Ising model on the triangular bilayer, with J₁, J₁′, J₃, J₄, J₄′ and J₅

The infinite triangular bilayer consists of the integer points (x, y, z) with z = 0 or 1, with metric R² = x² + xy + y² + z². Each site has a spin σ = ±1, and H = Σ J σᵢσⱼ, counting each pair once, with couplings labelled by symmetry class.

class | R² | example | pairs per site
1 | 1 | (0,0,0) to (1,0,0), Δz = 0 | 3
1′ | 1 | (0,0,0) to (0,0,1), Δz = ±1 | 1/2
3 | 3 | (0,0,0) to (1,1,0) | 3
4 | 4 | (0,0,0) to (2,0,0), Δz = 0 | 3
4′ | 4 | (0,0,0) to (1,1,1), Δz = ±1 | 3
5 | 5 | (0,0,0) to (2,0,1) | 3

Bound the ground-state energy per site, E₀, for (J₁, J₁′, J₃, J₄, J₄′, J₅) = (4, −3, 2, 1, 1, 1), (−5, 1, 3, 1, −1, 3) and (20, −2, 8, 4, −17, −14).

With spatial averages C = ⟨σᵢσⱼ⟩, the energy per site is E = 3J₁C₁ + (1/2)J₁′C₁′ + 3J₃C₃ + 3J₄C₄ + 3J₄′C₄′ + 3J₅C₅. An inequality that holds in every state of a small cluster can be averaged over all the cluster's symmetry images. That makes it a linear constraint on these moments in any configuration, periodic or not. Below, a, b, c, … are the values on a cluster's sites, in order, and brackets give the classes of their pairs. Each step adds a constraint that the last optimum violates, and minimizes E again. The steps were picked from a wider search, with the final certificate known.

For (4, −3, 2, 1, 1, 1), E = 12C₁ − (3/2)C₁′ + 6C₃ + 3C₄ + 3C₄′ + 3C₅. Term by term, E ≥ −57/2 at the moments (C₁, C₁′, C₃, C₄, C₄′, C₅) = (−1, 1, −1, −1, −1, −1).
On the equilateral triangle a (0,0,0), b (1,0,0), c (0,1,0) [all pairs in class 1], ⟨(a+b+c)²⟩ = 3 + 6C₁ ≥ 1, as the sum is odd, so L₁ = 1 + 3C₁ ≥ 0. It was −2 at the last optimum; now linear programming gives E ≥ −41/2 at (−1/3, 1, −1, −1, −1, −1).
On the equilateral triangle a (2,0,0), b (0,1,0), c (1,2,0) [all pairs in class 3], (a+b+c)² ≥ 1 gives L₂ = 1 + 3C₃ ≥ 0. It was −2; now E ≥ −33/2 at (−1/3, 1, −1/3, −1, −1, −1).
On (0,0,0), (0,1,0), (2,0,1) [ab in class 1; bc in 4′; ac in 5], (a+b+c)² ≥ 1 gives L₃ = 1 + C₁ + C₄′ + C₅ ≥ 0. It was −4/3; now E ≥ −25/2 at (−1/3, 1, −1/3, −1, −1, 1/3).
On (0,0,0), (2,0,0), (0,2,0) [all pairs in class 4], (a+b+c)² ≥ 1 gives L₄ = 1 + 3C₄ ≥ 0. It was −2; now E ≥ −21/2 at (−1/3, 1, −1/3, −1/3, −1, 1/3).
On (0,1,0), (1,2,0), (2,0,1) [ab in 3; ac, bc in 4′], (a+b+c)² ≥ 1 gives L₅ = 1 + C₃ + 2C₄′ ≥ 0. It was −4/3, but (−1/3, 1, −1/3, −1/3, −1/3, −1/3) still reaches −21/2.
On the centred hexagon a (1,0,0), b (2,0,0), c (0,1,0), d (1,1,0), e (2,1,0), f (0,2,0), g (1,2,0) [ab, ac, ad, bd, be, cd, cf, de, df, dg, eg, fg in 1; ae, af, bc, bg, cg, ef in 3; ag, bf, ce in 4], ⟨(a+b+c+d+e+f+g)²⟩ = 7 + 24C₁ + 12C₃ + 6C₄ ≥ 1, so L₆ = 1 + 4C₁ + 2C₃ + C₄ ≥ 0. It was −4/3; now E ≥ −15/2 at (0, 1, −1/3, −1/3, −1/3, −2/3).
On (0,0,0), (0,2,0), (2,0,1) [ab in 4; ac, bc in 5], (a+b+c)² ≥ 1 gives L₇ = 1 + C₄ + 2C₅ ≥ 0. It was −2/3; now E ≥ −43/6 at (−1/9, 1, −1/3, 1/9, −1/3, −5/9).
On a (1,−1,0), b (0,0,0), c (1,0,0), d (0,1,0), e (1,0,1), f (2,0,1), g (1,1,1) [ab, ac, bc, bd, cd, ef, eg, fg in 1; ce in 1′; ae, be, cf, cg, de, dg in a further class 2, with R² = 2; ad in 3; af, bg, df in 4′; ag, bf in 5], ⟨(a+b+c+d−e+f+g)²⟩ = 7 + 8C₁ − 2C₁′ + 2C₃ + 6C₄′ + 4C₅ ≥ 1, so L₈ = 3 + 4C₁ − C₁′ + C₃ + 3C₄′ + 2C₅ ≥ 0. It was −8/9; now E ≥ −13/2 at (0, 1, −1/3, −1/3, −1/3, −1/3).
The certificate is E + 13/2 = (1/8)L₂ + (3/8)L₅ + (9/4)L₆ + (3/4)L₇ + (3/4)L₈ + (3/4)(1 − C₁′), in which no term is negative. From above, a search of periodic cells suggests σ = −1 only where 2x − y ≡ 0, 1, 2, 3 mod 8 (16-site cell). Per cell 24 of 48, 0 of 8, 32 of 48, 32 of 48, 32 of 48 and 32 of 48 pairs are antiparallel, which matches the optimum, so E₀ = −13/2.
Relative to the ordering energy (a uniformly random configuration’s energy minus this one’s), 13/2, the gap went 338%, 215%, 154%, 92%, 62%, 62%, 15%, 10%, 0, and dropping one constraint reopens it to 3.8% (L₂), 41% (L₆), 10% (L₇) or 10% (L₈). Dropping just L₅ costs nothing. For general couplings the multipliers are (16J₃ + 10J₅ − 3J₁ − 20J₄ − 8J₄′)/16 on L₂, (36J₄ + 24J₄′ − 9J₁ − 18J₅)/16 on L₅, (3J₁ + 12J₄ − 6J₅)/8 on L₆, (12J₄ + 6J₅ − 3J₁)/8 on L₇, (3J₁ − 12J₄ + 6J₅)/8 on L₈ and (12J₄ − 3J₁ − 4J₁′ − 6J₅)/8 on (1 − C₁′). Varying J₁′ alone, the proof holds for J₁′ ≤ −3/2.

For (−5, 1, 3, 1, −1, 3), E = −15C₁ + (1/2)C₁′ + 9C₃ + 3C₄ − 3C₄′ + 9C₅. With L₁ to L₈, E ≥ −55/2 at (1, −1, −1/3, 1, 1, −1).
On (0,0,0), (1,0,0), (1,1,0) [ab, bc in 1; ac in 3], (a−b+c)² ≥ 1 gives L₉ = 1 − 2C₁ + C₃ ≥ 0. It was −4/3; now E ≥ −35/2 at (1/3, −1, −1/3, 1, 1, −1).
On the sites of L₃, (a−b+c)² ≥ 1 gives L₁₀ = 1 − C₁ − C₄′ + C₅ ≥ 0. It was −4/3; now E ≥ −27/2 at (1/3, −1, −1/3, −1/3, 1/3, −1/3).
On (0,0,0), (2,0,0), (0,0,1) [ac in 1′; ab in 4; bc in 5], (a+b+c)² ≥ 1 gives L₁₁ = 1 + C₁′ + C₄ + C₅ ≥ 0. It was −2/3, but (1/3, −1, −1/3, 1, −1/3, −1) still reaches −27/2.
On (0,0,0), (1,1,0), (0,0,1) [ac in 1′; ab in 3; bc in 4′], (a+b+c)² ≥ 1 gives L₁₂ = 1 + C₁′ + C₃ + C₄′ ≥ 0. It was −2/3; now E ≥ −40/3 at (1/3, −2/3, −1/3, 1/3, 0, −2/3).
On a (1,0,0), b (2,0,0), c (0,1,0), d (1,1,0), e (2,1,0), f (0,2,0), g (1,2,0), k (1,0,1), l (2,0,1), m (0,1,1), o (1,1,1), p (2,1,1), r (0,2,1), s (1,2,1), add these lines, whose means follow the arrows:
  −(ab + ac + be + cf + eg + fg + kl + km + lp + mr + ps + rs) − 3(ad + bd + cd + de + df + dg + ko + lo + mo + op + or + os) → −48C₁
  8do − (ak + bl + cm + ep + fr + gs) → 2C₁′
  3(ae + af + bc + bg + cg + ef + kp + kr + lm + ls + ms + pr) → 36C₃
  −(ag + bf + ce + ks + lr + mp) → −6C₄
  −(ap + ar + bm + bs + cl + cs + ek + er + fk + fp + gl + gm) → −12C₄′
  3(as + br + cp + em + fl + gk) → 18C₅
  3(al + am + bk + bp + ck + cr + el + es + fm + fs + gp + gr) − 3(ao + bo + co + dk + dl + dm + dp + dr + ds + eo + fo + go) → 0, in class 2
Over 2¹⁴ states the least sum is −26, so L₁₃ = 13 − 24C₁ + C₁′ + 18C₃ − 3C₄ − 6C₄′ + 9C₅ ≥ 0. It was −26/3; now E ≥ −205/18 at (17/27, −1/3, 7/27, −1/3, 1/27, −1/3).
On (0,0,0), (1,0,0), (2,0,0) [ab, bc in 1; ac in 4], (a−b+c)² ≥ 1 gives L₁₄ = 1 − 2C₁ + C₄ ≥ 0. It was −16/27; now E ≥ −21/2 at (1/3, −1/3, −17/63, −1/3, −23/63, −1/3).
The certificate is E + 21/2 = (1/4)L₄ + (9/4)L₇ + (1/2)L₁₃ + (3/2)L₁₄. Take σ = −1 only where y ≡ 0, 1 mod 4 (8-site cell). Per cell 8 of 24, 0 of 4, 16 of 24, 16 of 24, 16 of 24 and 16 of 24 pairs are antiparallel, and the moments are (1/3, 1, −1/3, −1/3, −1/3, −1/3), so E₀ = −21/2.
Relative to the ordering energy, 21/2, the gap went 162%, 67%, 29%, 29%, 27%, 8.5%, 0, and dropping one constraint reopens it to 2.7% (L₄), 29% (L₇), 27% (L₁₃) or 8.5% (L₁₄). The simpler choice of σ = −1 only where z ≡ 1 mod 2 (2-site cell) has moments (1, −1, 1, 1, −1, −1), so the certificate's nonzero term is L₄ = 4, and it lies (1/4)·4 = 1 above the lower bound.

For (20, −2, 8, 4, −17, −14), E = 60C₁ − C₁′ + 24C₃ + 12C₄ − 51C₄′ − 42C₅. With L₁ to L₁₄, E ≥ −110 at (−1/3, 1, −1/3, 1, 1, 1).
On a (1,0,0), b (2,0,0), c (0,1,0), d (2,1,0), e (0,2,0), f (1,2,0), g (1,0,1), k (2,0,1), l (0,1,1), m (2,1,1), o (0,2,1), add:
  3(bd + ce + df + ef) + 2(ab + ac + gk + gl + km + lo) → 24C₁
  2ag + bk + cl + dm + eo → 6C₁′
  −(be + cd + ko + lm) − 2af → −6C₄
  −2(am + ao + bl + ck + fk + fl) − 3(dg + do + eg + em) → −24C₄′
  −3(bo + cm) − 4(dl + ek + fg) → −18C₅
Over 2¹¹ states the least sum is −18, so L₁₅ = 3 + 4C₁ + C₁′ − C₄ − 4C₄′ − 3C₅ ≥ 0. It was −16/3; now E ≥ −72 at (0, 1, −1/3, −1/3, 1/3, 1).
On a (1,0,0), b (2,0,0), c (0,1,0), d (1,1,0), e (2,1,0), f (0,2,0), g (1,2,0), k (1,0,1), l (2,0,1), m (0,1,1), o (2,1,1), p (0,2,1), r (1,2,1), add:
  3(ab + ac + be + cf + eg + fg + kl + km + lo + mp + or + pr) − 2(ad + bd + cd + de + df + dg) → 24C₁
  ae + af + bc + bg + cg + ef + ko + kp + lm + lr + mr + op → 12C₃
  −3(ao + ap + bm + br + cl + cr + ek + ep + fk + fo + gl + gm) → −36C₄′
  −4(ar + bp + co + em + fl + gk) → −24C₅
  2(dk + dl + dm + do + dp + dr) − (al + am + bk + bo + ck + cp + el + er + fm + fr + go + gp) → 0, in class 2
Over 2¹³ states the least sum is −24, so L₁₆ = 2 + 2C₁ + C₃ − 3C₄′ − 2C₅ ≥ 0. It was −4/3; now E ≥ −160/3 at (−1/3, 1, 1/3, −1/3, −1/9, 1).
On the sites of L₁₃, add:
  7(ad + bd + cd + de + df + dg + ko + lo + mo + op + or + os) + 5(ab + ac + be + cf + eg + fg + kl + km + lp + mr + ps + rs) → 144C₁
  12do − 2(ak + bl + cm + ep + fr + gs) → 0, in class 1′
  5(ae + af + bc + bg + cg + ef + kp + kr + lm + ls + ms + pr) → 60C₃
  5(ag + bf + ce + ks + lr + mp) → 30C₄
  −2(ap + ar + bm + bs + cl + cs + ek + er + fk + fp + gl + gm) → −24C₄′
  −2(as + br + cp + em + fl + gk) → −12C₅
  2(ao + bo + co + dk + dl + dm + dp + dr + ds + eo + fo + go) − 2(al + am + bk + bp + ck + cr + el + es + fm + fs + gp + gr) → 0, in class 2
Over 2¹⁴ states the least sum is −42, so L₁₇ = 7 + 24C₁ + 10C₃ + 5C₄ − 4C₄′ − 2C₅ ≥ 0. It was −8/9; now E ≥ −684/13 at (−1/3, 1, 17/39, −1/3, −1/13, 1).
On a (2,−1,0), b (0,0,0), c (1,0,0), d (2,0,0), e (0,1,0), f (1,1,0), g (2,1,0), k (0,2,0), l (1,2,0), m (2,−1,1), o (0,0,1), p (1,0,1), r (2,0,1), s (0,1,1), t (1,1,1), u (2,1,1), v (0,2,1), w (1,2,1), add:
  3(gl + kl + uw + vw) + 2(cd + ce + dg + ek + pr + ps + ru + sv) + ad + be + fg + fk + mr + os + tu + tv − 2(cf + pt) → 32C₁
  −2(dr + es) → −4C₁′
  2(de + gk + rs + uv) + af + bf + dl + el + mt + ot + rw + sw → 16C₃
  2(dk + eg + rv + su) + ae + bd + ms + or → 12C₄
  −(at + bt + fm + fo) − 2(ao + bm + ds + dw + er + ew + gv + ku + lr + ls) − 3(cu + cv + gp + kp) → −36C₄′
  −(as + br + do + em) − 2(au + bv + gm + ko) − 3(dv + eu + gs + kr) − 4(cw + lp) → −32C₅
  2(fw + lt) + ap + bp + cm + co + fu + fv + gt + kt − (cr + cs + dp + ep) − 2(du + ev + gr + ks) → 0, in class 2
  ak + bg + mv + ou − (al + bl + mw + ow) → 0, in a further class 6, with R² = 7
Over 2¹⁸ states the least sum is −28, so L₁₈ = 7 + 8C₁ − C₁′ + 4C₃ + 3C₄ − 9C₄′ − 8C₅ ≥ 0. It was −42/13; now E ≥ −42 at (−1/3, 1, −1/3, 1, −1/3, 1).
The certificate is E + 42 = 2L₆ + (8/3)L₁₅ + 2L₁₆ + (1/3)L₁₇ + (11/3)L₁₈. Take σ = −1 only where y ≡ 0 mod 2 (4-site cell). Per cell 8 of 12, 0 of 2, 8 of 12, 0 of 12, 8 of 12 and 0 of 12 pairs are antiparallel, which matches the optimum, so E₀ = −42.
Relative to the ordering energy, 42, the gap went 162%, 71%, 27%, 25%, 0, and dropping one constraint reopens it to 11% (L₁₅), 1.8% (L₁₆), 1.4% (L₁₇) or 25% (L₁₈). Dropping just L₆ costs nothing. For general couplings the multipliers are J₁ − J₁′ − 4J₄ + 2J₄′ − 2J₅ on L₁, (26J₃ + 34J₄′ − 3J₁′ − 40J₄ − 38J₅)/4 on L₆, (3J₁′ − 2J₃ + 4J₄ + 2J₄′ − 4J₅)/6 on L₁₅, 3J₃ − J₁′ − 6J₄ on L₁₆, (3J₁′ − 14J₃ + 28J₄ − 22J₄′ + 26J₅)/12 on L₁₇ and (2J₄ + J₄′ − J₃ − 2J₅)/3 on L₁₈. Varying J₃ alone, the proof holds for 100/13 ≤ J₃ ≤ 58/7.

The searches whose results were kept took 3 s.